Two-dimensional LiBe⁶⁺ at a bond length of 0.5, odd in x: finding a lower bound with a short, complete proof

An electron moves in the xz plane around two fixed nuclei on the z axis: A, of charge 4, at z = −0.25, and B, of charge 3, at z = 0.25. Its distances are a from A and b from B. E is the lowest level that is odd in x. In atomic units, without the constant Coulomb energy between A and B,
  H = −∇²/2 + V, with V = −4/a − 3/b.
A large variational calculation gives E ≈ −8.44945 (computed), and the continuum for this symmetry starts at 0. The task is to prove a lower bound without a basis set.

Use the elliptic coordinates λ = 2(a + b) and μ = 2(a − b), and let p = λ² − μ², so that λ ≥ 1, −1 ≤ μ ≤ 1 and V = 4μ/p − 28λ/p. The lowest state is unique and has no nodes beyond those that its symmetry forces, so it is χ times a function of λ and μ, where χ = x. As ∇²χ = 0, ∇²(χf) = χΔf, where Δf = ∇²f + 2∇χ·∇f/χ. Then
  |∇λ|² = 16(λ² − 1)/p, |∇μ|² = 16(1 − μ²)/p, ∇λ·∇μ = 0, Δλ = 48λ/p, Δμ = −48μ/p.

The local energy of φ = χ exp(−S) is
  W = Hφ/φ = V + ΔS/2 − |∇S|²/2.
For any state ψ of this form, integration by parts gives ⟨ψ|H − W|ψ⟩ = ∫|∇ψ − ψ∇φ/φ|²/2 ≥ 0, so E ≥ inf W (Barta's inequality). Here S must be finite inside the region. It may have cusps, but no kink across a line, which would add a delta function to W. To be checked by hand, the proof must be short, so allow at most 20 terms in the numerator of W minus a constant, as one fraction in λ and μ. Limits are for ε → 0⁺. Proved bounds are rounded outwards.

A beam search adds simple terms to S one at a time, within that limit, with constants sized from the variational calculation. At each step it keeps up to three forms of S, judged by their gap to the computed E and the length of the numerator, and in all it tries about 130. The steps below retrace the start of the winning form, and show in hindsight that all but the last fall short of the final bound. Each new term is compared with others that are picked afterwards, from those that do clearly worse, or from the best few of those that are too long for the search.

Start with S = αλ + βμ, for which
  W = −8α²(λ² − 1)/p − 8β²(1 − μ²)/p + 4(6α − 7)λ/p + 4(1 − 6β)μ/p.
A search over simple configurations finds a few that bound inf W from above.
  At λ = 1, μ = 1 − ε (at B), εW tends to C₁ = 12α − 12β − 12, which must not be negative.
  At λ = 1, μ = ε − 1 (at A), εW tends to C₂ = 12α + 12β − 16, which must not be negative.
  At λ = 3, μ = 1 (on the axis, 0.50 from B), W is W₁ = −8α² + 9α − 3β − 10.
So inf W ≤ W₁ + C₁/3 + 7C₂/12 = −8α² + 20α − 70/3 = −65/6 − (4α − 5)²/2. Whatever the coefficients, that is at most −10.8.

Some candidates for a term γf, with all the coefficients optimized (computed):
  f | terms in the numerator | best γ | inf W
  μ²/(0.5 + μ²) | 21 | −0.23 | −9.92
  ln(3 − μ) | 11 | 2.8 | −8.74
  ln(5 + λ − μ) | 15 | no gain (meaning under about 1% of what is left to gain)
  ln(0.5 + μ²) | 13 | −0.14 | −9.18
  μ² | 7 | −0.14 | −8.65
  ln(λ) | 7 | no gain
The winning form has f = μ², for which Δf = 32(1 − 4μ²)/p, so that S = αλ + βμ + γμ² and
  W = 16γ(1 − μ²)/p − 8α²(λ² − 1)/p + 4(6α − 7)λ/p + 4(1 − 6β)μ/p − 48γμ²/p − 8(1 − μ²)(β + 2γμ)²/p.
A search over simple configurations finds a few that bound inf W from above.
  At λ = 2, μ = −1/3 (0.42 from A), W is W₁ = −216α²/35 − 64β²/35 + 256βγ/105 − 256γ²/315 + 432α/35 + 72β/35 + 16γ/7 − 516/35.
  At λ = 2, μ = 1 (on the axis, 0.25 from B), W is W₂ = −8α² + 16α − 8β − 16γ − 52/3.
So inf W ≤ 35W₁/41 + 6W₂/41 = −264α²/41 − 64β²/41 + 256βγ/123 − 256γ²/369 + 528α/41 + 24β/41 − 16γ/41 − 620/41 = −1415/164 − 264(α − 1)²/41 − (48β − 32γ − 9)²/1476. Whatever the coefficients, that is at most −8.62.

Some candidates for a term δf, with all the coefficients optimized (computed):
  f | terms in the numerator | best δ | inf W
  ln(2 − μ) | 13 | 0.15 | −8.632
  ln(2 + λ + μ) | 21 | −0.22 | −8.565
  ln(1 + λ) | 12 | −0.22 | −8.498
  1/(3 + μ) | 19 | 0.47 | −8.619
  ln(2 + μ) | 13 | −0.13 | −8.621
The winning form has f = ln(1 + λ), for which Δf = (48λ/(1 + λ) − 16(λ² − 1)/(1 + λ)²)/p, so that S = αλ + βμ + γμ² + δ ln(1 + λ) and
  W = 16γ(1 − μ²)/p + 4(6α − 7)λ/p + 4(1 − 6β)μ/p − 48γμ²/p + 24δλ/(p(1 + λ)) − 8δ(λ² − 1)/(p(1 + λ)²) − 8(α + δ/(1 + λ))²(λ² − 1)/p − 8(1 − μ²)(β + 2γμ)²/p.
A search over simple configurations finds a few that bound inf W from above.
  At λ = 1, μ = −0.5 (between A and B, 0.13 from A), W is W₁ = −8β² + 16βγ − 8γ² + 32α + 16β + 16δ − 40.
  At λ = 2, μ = −1/3 (0.42 from A), W is W₂ = −216α²/35 − 144αδ/35 − 64β²/35 + 256βγ/105 − 256γ²/315 − 24δ²/35 + 432α/35 + 72β/35 + 16γ/7 + 24δ/7 − 516/35.
  At λ = 2, μ = 1 (on the axis, 0.25 from B), W is W₃ = −8α² − 16αδ/3 − 8δ²/9 + 16α − 8β − 16γ + 40δ/9 − 52/3.
  At λ = 7, μ = 0 (in the midplane), W is W₄ = −384α²/49 − 96αδ/49 − 8β²/49 − 6δ²/49 + 24α/7 + 16γ/49 + 15δ/49 − 4.
So inf W ≤ W₁/25 + 67W₂/100 + 7W₃/50 + 3W₄/20 = −39386α²/6125 − 69772αδ/18375 − 9614β²/6125 + 5968βγ/2625 − 6808γ²/7875 − 66397δ²/110250 + 1538α/125 + 786β/875 − 808γ/1225 + 158993δ/44100 − 38074/2625, which is concave. Whatever the coefficients, that is at most −8.485.

Some candidates for a term ηf, with all the coefficients optimized (computed):
  f | terms in the numerator | best η | inf W
  ln(λ) | 14 | −0.017 | −8.489
  λμ² | 18 | no gain
  ln(5 + λ + μ) | 28 | 0.060 | −8.492
  λ² | 14 | no gain
  μ⁴ | 18 | −0.0012 | −8.496
  μ³ | 16 | −0.0077 | −8.470
  ln(5 + λ²) | 32 | 0.011 | −8.487
Another candidate within the limit, ln(2 + μ), does better at this step. But the winning form has f = μ³, for which Δf = 48(2μ − 5μ³)/p, so that S = αλ + βμ + γμ² + δ ln(1 + λ) + ημ³.
The winning form has one more term, ln(λ), which raises inf W to about −8.461 (computed). But no short proof is found beyond this step, so stop here.
This step's optimum has α ≈ 1.03, β ≈ 0.185, γ ≈ −0.132, δ ≈ −0.219 and η ≈ −0.00768. To leave room to round the coefficients, aim for E ≥ −8.472. The best bound proved along the way is E ≥ −8.464, with S = 257λ/250 + 23μ/125 − 33μ²/250 − 97 ln(1 + λ)/500 − μ³/125 − 2 ln(λ)/125, but its proof is not short enough to check by hand.

Round the coefficients to fractions one at a time, optimizing the rest again. Repeat with larger denominators, and keep the shortest proof found. With S = 1.029λ + 0.184μ − 0.132μ² − 0.22 ln(1 + λ) − 0.008μ³,
  p(V + 8.472) = 8.472λ² − 28λ + 4μ − 8.472μ²
  pΔS/2 = 24.696λ − 5.28λ/(1 + λ) + 1.76(λ² − 1)/(1 + λ)² − 2.112 − 4.8μ + 8.448μ² + 0.96μ³
  p|∇S|²/2 = 8(1.029 − 0.22/(1 + λ))²(λ² − 1) + 8(1 − μ²)(0.184 − 0.264μ − 0.024μ²)²
The variables separate, as p(W + 8.472) = F + G with
  F = −3.304λ + 8.472λ² − 5.28λ/(1 + λ) + 1.76(λ² − 1)/(1 + λ)² − 8(1.029 − 0.22/(1 + λ))²(λ² − 1)
  G = −2.112 − 0.8μ − 0.024μ² + 0.96μ³ − 8(1 − μ²)(0.184 − 0.264μ − 0.024μ²)²
Numerically, F is lowest near λ = 1.80, at 2.4233, and G near μ = −0.60, at −2.4183. As p > 0, it is enough to prove F ≥ 2.42 and G ≥ −2.42.
Clearing the denominators of F,
  N = 125000(1 + λ)(F − 2.42) = 131981 − 145059λ + 39919λ² + 159λ³
Put λ = 1 + w, with w ≥ 0. Then
  N = 27000 − 64744w + 40396w² + 159w³
Rounding each coefficient down gives N ≥ 50Q, where
  Q = 540 − 1300w + 800w² + 3w³
    Its terms come closest to cancelling near w = 0.82, so try simple squares, including some that are small there, and choose among them by linear programming:
    = 30(4 − 5w)² + 50(1 − w)² + 10 + 3w³
Clearing the denominators of G,
  M = 31250(2.42 + G) = 1161 − 712μ − 7502μ² + 2544μ³ + 15072μ⁴ + 3168μ⁵ + 144μ⁶
Put μ = 1 − 2v, with 0 ≤ v ≤ 1. Then
  M = 13875 − 137816v + 497608v² − 779136v³ + 529152v⁴ − 129024v⁵ + 9216v⁶
    Its terms come closest to cancelling near v = 0.8, so try simple squares, including some that are small there, and choose among them by linear programming:
    = 150(1 − v)(6 − 29v + 28v²)² + 132(8 − 38v + 35v²)² + 52v²(2 − 3v²)²(6 + 5v) + 235v²(1 − v)² + (1 − v)³(27 + 121v + 3129v² + 615v³ + 2340v⁴) + 3v⁶
In the final forms, every term is a product of squares and of factors that are nonnegative in the allowed ranges, so W ≥ −8.472 everywhere, and E ≥ −8.472.